Order of two Bloch levels at M in a hexagonal lattice with space group P6/mcc

A particle in the infinite continuum has H = −∇² + V, with

V = −0.8 C₁
C₁ = [cos(3x − 2y) − cos(3x − y) − cos(2x − 3y) + cos(2x + y) + cos(x − 3y) − cos(x + 2y)] cos z

The coordinates are the phases bᵢ·r of the cell's reciprocal basis, so ∇² = ∂x² + ∂x∂y + ∂y² + 0.5∂z², with energies in units of ħ²b₁²/2m. Reciprocal vectors G = (h, j, l) have integer entries, and |G|² = h² + hj + j² + 0.5l².

At Bloch vector k = (1/2, 0, 0), sector A is even under (x, y, z) → (−x, −x + y, z + π), (x, y, −z) and (x, x − y, z + π). Sector B is even under (x, y, −z) and (x, x − y, −z + π), and odd under (−x, −x + y, z + π). Bound their lowest levels, E_A and E_B, and Δ = E_B − E_A.

Bounds are rounded outwards (lower ones down, upper ones up), and each term in a sum's upper bound is rounded up. Percentages, and bounds on Δ for this V, come from the printed numbers.

Term by term V ≥ −(0.8×6) = −4.8, and subdividing the cell proves V ≥ v = −3.1.

Sector A has symmetrized waves of kinetic energy 0.25, 0.75, 1.75, …, of which six are needed.

function | kinetic energy t | mean square
f₁ = cos(x/2) | 0.25 | 1/2
f₂ = cos(5x/2 − y) cos z − cos(3x/2 + y) cos z | 5.25 | 1/2
f₃ = cos(5x/2 − 2y) cos z − cos(x/2 + 2y) cos z | 5.75 | 1/2
f₄ = cos(5x/2 − 3y) cos z − cos(x/2 − 3y) cos z | 8.25 | 1/2
f₅ = cos(7x/2 − 2y) cos z − cos(3x/2 + 2y) cos z | 9.75 | 1/2
f₆ = cos(7x/2 − y) cos z − cos(5x/2 + y) cos z | 10.25 | 1/2

C₁f₁ = −(1/2) f₂ + (1/2) f₃ − (1/2) f₄ + (1/2) f₅ − (1/2) f₆
Vf₁ = 0.4 f₂ − 0.4 f₃ + 0.4 f₄ − 0.4 f₅ + 0.4 f₆

So f₁ has energy θ = 0.25, and squared couplings (after normalization) w₂ = 0.4² = 0.16, w₃ = 0.4² = 0.16, w₄ = 0.4² = 0.16, w₅ = 0.4² = 0.16 and w₆ = 0.4² = 0.16. Orthogonal to f₁, H ≥ t + v ≥ 0.75 − 3.1 = −2.35. By the Schur complement, any E below −2.35 with Σ w/(t + v − E) ≤ θ − E is a lower bound. At E = −2.36 the sum is 0.16/4.51 + 0.16/5.01 + 0.16/7.51 + 0.16/9.01 + 0.16/9.51 ≤ 0.036 + 0.032 + 0.022 + 0.018 + 0.017 = 0.125, and θ − E = 2.61, so E_A ≥ −2.36. Temple's inequality gives nothing from f₁, since −2.35, the bound on the sector's second level, doesn't exceed θ. V averages 0 in f₂, so f₁ + u f₂ has energy (0.25 + 0.8 u + 5.25 u²)/(1 + u²), and u = −0.079 gives E_A ≤ 0.22.

Sector B starts at t = 0.25, 1.25, 1.75, …, of which seven are needed.

function | t | mean square
g₁ = sin(x/2) | 0.25 | 1/2
g₂ = sin(5x/2 − y) cos z − sin(3x/2 + y) cos z | 5.25 | 1/2
g₃ = sin(5x/2 − 2y) cos z − sin(x/2 + 2y) cos z | 5.75 | 1/2
g₄ = sin(3x/2 − 3y) cos z | 7.25 | 1/4
g₅ = sin(5x/2 − 3y) cos z + sin(x/2 − 3y) cos z | 8.25 | 1/2
g₆ = sin(7x/2 − 2y) cos z − sin(3x/2 + 2y) cos z | 9.75 | 1/2
g₇ = sin(7x/2 − y) cos z − sin(5x/2 + y) cos z | 10.25 | 1/2

C₁g₁ = (1/2) g₂ − (1/2) g₃ + g₄ − (1/2) g₅ + (1/2) g₆ − (1/2) g₇
Vg₁ = −0.4 g₂ + 0.4 g₃ − 0.8 g₄ + 0.4 g₅ − 0.4 g₆ + 0.4 g₇

Here θ = 0.25, and w₂ = 0.4² = 0.16, w₃ = 0.4² = 0.16, w₄ = 0.8²/2 = 0.32, w₅ = 0.4² = 0.16, w₆ = 0.4² = 0.16 and w₇ = 0.4² = 0.16. E must stay below 1.25 − 3.1 = −1.85. At E = −1.86 the sum is 0.16/4.01 + 0.16/4.51 + 0.32/6.01 + 0.16/7.01 + 0.16/8.51 + 0.16/9.01 ≤ 0.040 + 0.036 + 0.054 + 0.023 + 0.019 + 0.018 = 0.190, and θ − E = 2.11, so E_B ≥ −1.86. Temple fails, as −1.85 ≤ θ. V averages 0 in g₄, so g₁ + u g₄ has energy (0.25 − 0.8 u + 3.625 u²)/(1 + 0.5 u²), and u = 0.11 gives E_B ≤ 0.21.

So far −2.08 ≤ Δ ≤ 2.57, which leaves the order open. Now let P project on a sector's n functions of least kinetic energy, listed above or not. Ritz's upper bound ignores the rest. Schur's lower bound keeps the couplings to them, but lowers V to −3.1 among them. Aronszajn's lowers W = V + 3.1 ≥ 0 to WP(PWP)⁻¹PW, and also bounds the second level, which Temple's inequality needs.

sector | n | Ritz (upper) | Schur | Aronszajn | Temple | (upper − best lower)/splitting | time
A | 1 | 0.25 | −2.36 | −2.36 | no bound | 6603% | 5 ms
A | 3 | 0.25 | −0.89 | −0.86 | no bound | 2808% | 6 ms
A | 7 | 0.25 | −0.02 | 0.02 | no bound | 582% | 7 ms
A | 16 | 0.185 | 0.091 | 0.097 | −1.168 | 223% | 25 ms
A | 37 | 0.1245 | 0.1220 | 0.1222 | 0.0525 | 5.8% | 32 ms
A | 83 | 0.12336 | 0.12238 | 0.12240 | 0.08202 | 2.4% | 42 ms
A | 189 | 0.1225150 | 0.1225066 | 0.1225067 | 0.1219272 | 0.021% | 0.2 s
A | 270 | 0.1225084 | 0.1225072 | 0.1225072 | 0.1224080 | 0.0030% | 0.3 s
B | 1 | 0.25 | −1.86 | −1.86 | no bound | 5338% | 14 ms
B | 3 | 0.25 | −0.89 | −0.86 | no bound | 2808% | 6 ms
B | 7 | 0.25 | −0.06 | −0.02 | −3.59 | 683% | 16 ms
B | 16 | 0.19 | 0.02 | 0.03 | −1.11 | 405% | 14 ms
B | 36 | 0.0852 | 0.0825 | 0.0826 | 0.0373 | 6.6% | 15 ms
B | 80 | 0.0840 | 0.0828 | 0.0828 | 0.0567 | 3.0% | 45 ms
B | 176 | 0.083003 | 0.082977 | 0.082978 | 0.082095 | 0.063% | 0.1 s
B | 269 | 0.0829812 | 0.0829798 | 0.0829798 | 0.0829124 | 0.0035% | 0.2 s

Hence −0.0395286 ≤ Δ ≤ −0.0395260, and B is lower. Among all the levels at this k (uncertified), E_A is band 2 and E_B is band 1.

First-order perturbation theory gives Δ = 0, missing the splitting. Second order gives 0.25 − 0.16/5 − 0.16/5.5 − 0.16/8 − 0.16/9.5 − 0.16/10 ≈ 0.1361 for A, which is provably too high, by about 34% of |Δ|. For B it gives 0.25 − 0.16/5 − 0.16/5.5 − 0.32/7 − 0.16/8 − 0.16/9.5 − 0.16/10 ≈ 0.0904, which is provably too high, by about 19% of |Δ|.

With λV in place of V, the two unrounded second-order sums predict Δ ≈ −0.04571 λ².

λ | predicted | certified Δ
−1 | −0.0457 | [−0.0396, −0.0395]
0.25 | −0.00286 | [−0.00284, −0.00283]
0.5 | −0.0114 | [−0.0111, −0.0110]
1 | −0.0457 | [−0.0396, −0.0395]
2 | −0.183 | [−0.0869, −0.0866]
4 | −0.731 | [−0.0457, −0.0362]